Sums of squares for a spin-½ chain of period two with XYY, XZ and X terms

Each cell n ∈ ℤ has two spins ½, with Pauli matrices (Xₙ, Yₙ, Zₙ) and (X′ₙ, Y′ₙ, Z′ₙ), and

H = Σₙ [−XₙY′ₙYₙ₊₁ − 0.5 XₙZ′ₙ + Xₙ].

Bound the ground-state energy per cell, e, by writing H as a constant plus squares.

Bounds are rounded outwards (lower ones down, upper ones up), but values after ≈ are rounded to the nearest. Gaps come from the printed numbers.

Term by term, e ≥ −2.5. Anticommuting terms do better, with a term shared among its translates where that helps: (−0.5X₁Y′₁Y₂ − 0.5X₂Y′₂Y₃ − 0.5X₂Z′₂)² = 0.75, which leaves X₁, so e ≥ −1 − √0.75 ≥ −1.867.

A square A†A has a nonnegative mean, and a Pauli string's lies in [−1, 1]. Write ≃ for equality once summed over translates.
A = 9 + 8X₂ − 4X₁Y′₁Y₂ has A†A = 161 + 144X₂ − 72X₁Y′₁Y₂ ≃ 161 + 144X₁ − 72X₁Y′₁Y₂.
B = 5 − 4X₂Z′₂ − 2X₁Y′₁Y₂ − 2X₂Y′₂Y₃ has B†B = 49 − 40X₂Z′₂ − 20X₁Y′₁Y₂ − 20X₂Y′₂Y₃ ≃ 49 − 40X₁Z′₁ − 40X₁Y′₁Y₂.
The summand of H is then ≃ (1/144) A†A + (1/80) B†B − 623/360, so e ≥ −623/360 ≈ −1.7306.

Matrix-product states of bond dimension χ give e ≤ −1.71562 (χ = 2) and −1.715838 (χ = 4 to 32). From its unrounded means, the best has ⟨A†A⟩ = 1.47 and ⟨B†B⟩ = 0.36. With their weights these contribute 0.0102 + 0.0045 = 0.0147, which up to rounding is its excess over −623/360. The best product state found has −1.510204, which puts the correlation energy at about 0.205634. Gaps to −1.715838 below are fractions of that.

A semidefinite program finds the best squares built from all strings, of limited length, in a window of sites (ordered 1, 1′, 2, …), with leftover terms of H bounded by their size:

most factors | most sites spanned | window | strings | e ≥ | gap | time
1 | 1 | 4 | 13 | −2.5 | 381% | 0.01 s
1 | 1 | 12 | 37 | −2.5 | 381% | 0.02 s
2 | 2 | 4 | 40 | −1.748 | 16% | 0.02 s
2 | 2 | 10 | 112 | −1.7237 | 3.8% | 0.04 s
2 | 3 | 6 | 100 | −1.7230 | 3.5% | 0.04 s
3 | 3 | 4 | 112 | −1.747 | 15% | 0.03 s
3 | 3 | 6 | 208 | −1.71649 | 0.32% | 0.1 s
2 | 3 | 10 | 184 | −1.7214 | 2.7% | 0.08 s
3 | 3 | 8 | 304 | −1.715912 | 0.036% | 0.2 s
3 | 3 | 12 | 496 | −1.715867 | 0.014% | 0.5 s
3 | 4 | 6 | 397 | −1.715912 | 0.036% | 0.2 s
4 | 4 | 6 | 640 | −1.715912 | 0.036% | 0.7 s
4 | 4 | 8 | 1024 | −1.715902 | 0.031% | 2 s

So −1.715867 ≤ e ≤ −1.715838. The lower bound comes from the row (3, 3, 12), by a separate certificate that is not printed.

uncertified mean | best row's optimum | trial state
XₙY′ₙYₙ₊₁ | 0.381 | 0.381
XₙZ′ₙ | 0.835 | 0.835
Xₙ | −0.917 | −0.918